The vertical singlet–triplet gap of isoquinoline, by partitioning

Isoquinoline, C₉H₇N, has the SMILES c1ccc2cnccc2c1, whose order numbers its heavy atoms. It is held planar, with these (y, z) in Å: C1 (0.61, −2.25), C2 (−0.81, −2.22), C3 (−1.48, −1.02), C4 (−0.76, 0.20), C5 (−1.40, 1.47), N6 (−0.76, 2.63), C7 (0.60, 2.59), C8 (1.34, 1.43), C9 (0.67, 0.18), C10 (1.34, −1.08). Hydrogens lie on the outer bisectors, with C–H = 1.09 Å. Ĥ is the Coulomb Hamiltonian of 8 of its 10 valence π electrons (60 electrons in all are frozen) in 8 orbitals: π₂² π₃² π₄² π₅² of Hartree–Fock (RHF) in 6-31G, and the lowest 4 of the 5 virtual π combinations closest to the STO-3G space. Its rounded integrals define a finite-basis problem, not the continuum one. Energies are in mEh, with totals counted from E(RHF) = −399.189 Eh. The Fock levels are π₂ −479 (21% on N6), π₃ −402 (22% on C8), π₄ −347 (25% on C4), π₅ −303 (19% on C10), π₆ 149 (22% on C5), π₇ 188, π₈ 275 and π₉ 351. Percentages are uncertified weights of orbitals on atoms and, below, of vectors in excitations i → a of the RHF determinant (only the largest are listed). The active orbitals are then relaxed to minimize the mean energy of the two states below (CASSCF), and keep their names.

Bound G = E(triplet) − E(singlet) between the lowest states of each spin in these orbitals (labels in Cs), from growing sets of perturbatively selected configurations. Bounds are rounded outwards. Widths are taken from the printed bounds; other table entries, intermediate steps and diagnostics use unrounded values.

As an exception, the bounds on G come from the printed bounds on the two energies. The Ritz bound U is rounded up.

Each set starts from the heaviest configuration in its spin's lowest state, as found by an untimed diagonalization. The kept configurations give a Ritz bound U, with residual r. Replacing Ĥ's block among the others by anything smaller gives a lower bound, as a small Schur complement. Two choices are a flat floor q, and a scaled diagonal U + κ(D − U), with D each configuration's mean energy. The best q and κ are found from that whole block, and proved by Cholesky factorizations. For small r, the scaled bound is usually about U − e₂/κ, where e₂ = Σr²/(D − U) is the second-order correction.

The singlet (1764 ¹A′ states) starts from RHF's occupations. Its largest second-order terms are 12.1 (π₄ π₅ → π₆ π₇), 7.66 (π₃ π₅ → π₆ π₈) and 5.85 (π₃ π₄ → π₇ π₈). With a residual norm of 240.54 and q = 106, the flat bound is 53.78 − √(52.22² + 240.54²) ≈ −192.4.
kept | ms | U | ‖r‖ | q | flat bound | e₂ | κ | scaled bound | state that limits κ
1 | 6500 | 1.6 | 241 | 106 | −192.4 | 83.5 | 0.23 | −170.7 | 24% π₄ → π₆
6 | 37000 | −22.5 | 218 | 107 | −190.4 | 59.2 | 0.28 | −158.0 | 24% π₄ → π₆
28 | 16000 | −59.8 | 148 | 111 | −160.0 | 22.1 | 0.34 | −120.3 | 23% π₄ → π₆
108 | 18000 | −80.4 | 90.6 | 160 | −124.0 | 6.41 | 0.46 | −96.3 | 24% π₄ → π₆
312 | 8300 | −85.9 | 52.0 | 214 | −99.8 | 1.81 | 0.55 | −89.7 | 34% π₄ → π₆
794 | 13000 | −87.77 | 22.4 | 446 | −88.86 | 0.303 | 0.67 | −88.27 | 6.6% π₃ π₄ π₅ → π₆² π₉
With 312 kept, the scaled bound is 1.6 under the uncertified −88.107, and the flat one 12. Plain U − e₂ is no bound: with 1 kept it gives −81.9, above that −88.107.

The triplet (2352 ³A′ states) starts from π₅ → π₆. Left outside is a state that is 48% π₄ → π₆, too low for a useful κ. With a residual norm of 235.86 and q = 95, the flat bound is 124.17 − √(29.17² + 235.86²) ≈ −113.5.
kept | ms | U | ‖r‖ | q | flat bound | e₂ | κ | scaled bound | state that limits κ
1 | 72000 | 153.4 | 236 | 95 | −113.5 | – | – | – | 48% π₄ → π₆
9 | 23000 | 123.9 | 217 | 99 | −110.7 | – | – | – | 36% π₄ → π₆
39 | 64000 | 84.6 | 179 | 107 | −118.0 | 41.7 | 0.08 | −93.1 | 44% π₃ → π₆
131 | 32000 | 52.3 | 118 | 167 | −52.9 | 13.4 | 0.34 | 6.4 | 52% π₃ → π₆
399 | 50000 | 41.2 | 80.5 | 290 | 3.4 | 5.37 | 0.51 | 28.5 | 17% π₂ → π₇
1065 | 15000 | 35.7 | 35.6 | 411 | 31.3 | 0.851 | 0.64 | 34.1 | 3.5% π₄² π₅² → π₆ π₇² π₈
With 399 kept, the scaled bound is 6.2 under the uncertified 34.690, and the flat one 31. Plain U − e₂ is no bound: with 39 kept it gives 42.9, above that 34.690. Ignoring the signs outside the kept 399, as Gershgorin's discs do, would cut κ from 0.51 to −1.17.

Row by row, with the better lower bound, G lies in [−115.1, 324.1], [−88.2, 281.9], [−33.3, 204.9], [86.8, 148.6], [114.4, 130.9] and [121.87, 123.97]. The last is [3.316, 3.374] eV, with a width of 1.7% of the uncertified |G| = 122.8 mEh. In this space the singlet is lower, as row 4 is the first to show.